Handy–Bessis bounds for a superconducting island with Josephson energy −5 cos φ + 0.8 cos 2φ − 1.6 cos 3φ

A superconducting island has H = 4n² + V in units of its charging energy e²/2C, with V = −5 cos φ + 0.8 cos 2φ − 1.6 cos 3φ. The phase φ has period 2π, and n = −i d/dφ counts Cooper pairs, with no cut-off. V has a local minimum of −5.80 at φ = 0; a local maximum of 7.40 at φ = π. Bound the lowest level, E₀.

Bounds, including derived ones, are rounded outwards (lower ones down, upper ones up). Widths come from the printed numbers.

The lowest state has no node, so cₜ = ∫ψ cos tφ dφ are the moments of a positive measure. For a test function h, (H − E)h = R with
  R = −4h″ + (−5 cos φ + 0.8 cos 2φ − 1.6 cos 3φ − E)h.
At E = E₀, ∫Rψ dφ = 0. Taking h = cos tφ gives
  −0.8cₜ₊₃ + 0.4cₜ₊₂ − 2.5cₜ₊₁ + [4t² − E]cₜ − 2.5cₜ₋₁ + 0.4cₜ₋₂ − 0.8cₜ₋₃ = 0
With c₀ = 1, in terms of E, c₁ and c₂,
  c₃ = −0.625E − 3.125c₁ + 0.5c₂
  c₄ = (−50 − 5E + 63c₁ − 20Ec₁ − 62c₂)/16
  c₅ = (−68 + 115E + 487c₁ − 40Ec₁ + 1056c₂ − 80Ec₂)/64
  c₆ = (527 − 1680E + 50E² − 9512c₁ + 480Ec₁ + 2543c₂ − 80Ec₂)/64
  c₇ = (−124192 − 19395E + 400E² + 115545c₁ − 50800Ec₁ + 800E²c₁ − 175492c₂ + 4160Ec₂)/512

Their Toeplitz matrix must be positive. Where that fails, some h has R > 0, which the integral above forbids at E₀. At E = −2.7,
  h = 22 + 14 cos φ + 2 cos 2φ + cos 3φ
  h″ = −14 cos φ − 8 cos 2φ − 9 cos 3φ
  R = 24.4 − 16.8 cos φ + 6.3 cos 2φ + 4.1 cos 3φ − 12.9 cos 4φ − 1.2 cos 5φ − 0.8 cos 6φ
R is positive, with minimum 3.1 at φ ≈ ±1.41. As h > 0 too, the local energy E + R/h exceeds E, and E₀ > −2.7 (Barta).
At E = −2.1,
  h = 956 + 785 cos φ + 107 cos 2φ + 40 cos 3φ + 10 cos 4φ + cos 5φ
  h″ = −785 cos φ − 428 cos 2φ − 360 cos 3φ − 160 cos 4φ − 25 cos 5φ
  R = 55.9 − 22.6 cos φ + 14.2 cos 2φ + 16.3 cos 3φ − 26.7 cos 4φ + 7.5 cos 5φ − 30.5 cos 6φ − 7.6 cos 7φ − 0.8 cos 8φ
R is positive, with minimum 4.3 at φ ≈ ±1.06. Also h > 0, so E₀ > −2.1.
At E = −1.3,
  h = −20 − 20 cos φ − 3 cos 2φ − cos 3φ
  h″ = 20 cos φ + 12 cos 2φ + 9 cos 3φ
  R = 23.6 − 4.5 cos φ + 0.6 cos 2φ − 5.8 cos 3φ + 17.3 cos 4φ + 2 cos 5φ + 0.8 cos 6φ
R is positive, with minimum 4.6 at φ ≈ ±0.696. Here h < 0, so the local energy E + R/h is below E, and E₀ < −1.3.
At E = −2.03,
  h = −910 − 760 cos φ − 104 cos 2φ − 38 cos 3φ − 10 cos 4φ − cos 5φ
  h″ = 760 cos φ + 416 cos 2φ + 342 cos 3φ + 160 cos 4φ + 25 cos 5φ
  R = 41.5 − 0.8 cos φ − 3.32 cos 2φ − 8.54 cos 3φ + 3.6 cos 4φ − 9.03 cos 5φ + 28.9 cos 6φ + 7.6 cos 7φ + 0.8 cos 8φ
R is positive, with minimum 5.3 at φ ≈ ±2.54. Here h < 0, so the local energy E + R/h is below E, and E₀ < −2.03.
The table has the best bounds found as more moments are used, each with an exactly checked h. Diagonalization guides the search for E. The interval's width is relative to the first excitation energy, E₁ − E₀ ≈ 5.43.

moments up to | largest parity block | E₀ | width | seconds
harmonic 4 | 3 | [−4.1, −0.1] | 0.74 | 0.02
harmonic 6 | 4 | [−2.53, −1.5] | 0.19 | 0.02
harmonic 8 | 5 | [−2.088, −2.039] | 0.0090 | 0.03
harmonic 10 | 6 | [−2.0638, −2.0625] | 2.4×10⁻⁴ | 0.04
harmonic 12 | 7 | [−2.063155, −2.063108] | 8.7×10⁻⁶ | 0.04
harmonic 14 | 8 | [−2.06313154, −2.06313099] | 1.0×10⁻⁷ | 0.05

E₀ is concave in the coefficient of cos φ in V, with slope ⟨cos φ⟩. The same method gives E₀ ≥ −2.1941998 at −5.2 and E₀ ≥ −1.9340034 at −4.8. The chords to E₀ ≤ −2.06313099 at −5 put ⟨cos φ⟩ in [0.6456, 0.6554], and diagonalization gives 0.6506.

Perturbation theory about the free island multiplies its lowest state by 1 + h₁ + h₂ + …, with
  h₁ = (225 cos φ − 9 cos 2φ + 8 cos 3φ)/180
  h₂ = (−1106100 cos φ + 1715625 cos 2φ − 112500 cos 3φ + 114525 cos 4φ − 3744 cos 5φ + 1600 cos 6φ)/6480000
Its partial sums, of the terms as rounded, compare with the best bounds on E₀ as follows.

order | energy term | sum | (sum − nearer bound)/(E₁ − E₀)
0 and 1 | 0 | 0 | 0.38
2 | −229/72 ≈ −3.181 | −3.181 | −0.21
3 | 787/1440 ≈ 0.547 | −2.634 | −0.11
4 | ≈ 1.857 | −0.777 | 0.24
5 | ≈ −0.979 | −1.756 | 0.057
6 | ≈ −2.320 | −4.076 | −0.37

Let E* be the lowest level for V = −2.5 cos φ + 0.8 cos 2φ − 1.6 cos 3φ. With test functions h,
  R = −4h″ + (−2.5 cos φ + 0.8 cos 2φ − 1.6 cos 3φ − E)h
  −0.8cₜ₊₃ + 0.4cₜ₊₂ − 1.25cₜ₊₁ + [4t² − E]cₜ − 1.25cₜ₋₁ + 0.4cₜ₋₂ − 0.8cₜ₋₃ = 0
  c₃ = (−10E − 25c₁ + 8c₂)/16
  c₄ = (−50 − 10E + 151c₁ − 40Ec₁ − 74c₂)/32
  c₅ = (−72 + 210E + 573c₁ − 160Ec₁ + 4624c₂ − 320Ec₂)/256
At E = −0.69,
  h = 153500 + 76000 cos φ + 2600 cos 2φ + 6000 cos 3φ + 1000 cos 4φ + cos 5φ
  h″ = −76000 cos φ − 10400 cos 2φ − 54000 cos 3φ − 16000 cos 4φ − 25 cos 5φ
  R = 7155 − 640 cos φ + 3293.2 cos 2φ + 440.4 cos 3φ − 2571.25 cos 4φ − 829.31 cos 5φ − 4401.25 cos 6φ − 799.6 cos 7φ − 0.8 cos 8φ
R is positive, with minimum 350 at φ ≈ ±1.12. Also h > 0, so E* > −0.69.
At E = −0.61,
  h = −151300 − 76000 cos φ − 2300 cos 2φ − 6000 cos 3φ − 1000 cos 4φ − cos 5φ
  h″ = 76000 cos φ + 9200 cos 2φ + 54000 cos 3φ + 16000 cos 4φ + 25 cos 5φ
  R = 6587 + 605 cos φ + 3657.8 cos 2φ − 3855.4 cos 3φ + 2771.25 cos 4φ + 589.39 cos 5φ + 4401.25 cos 6φ + 799.6 cos 7φ + 0.8 cos 8φ
R is positive, with minimum 370 at φ ≈ ±2.41. Here h < 0, so the local energy E + R/h is below E, and E* < −0.61.
Moments up to harmonic 14 put E* in [−0.64932861, −0.64932800], and E* − E₀ in [1.41380238, 1.41380354].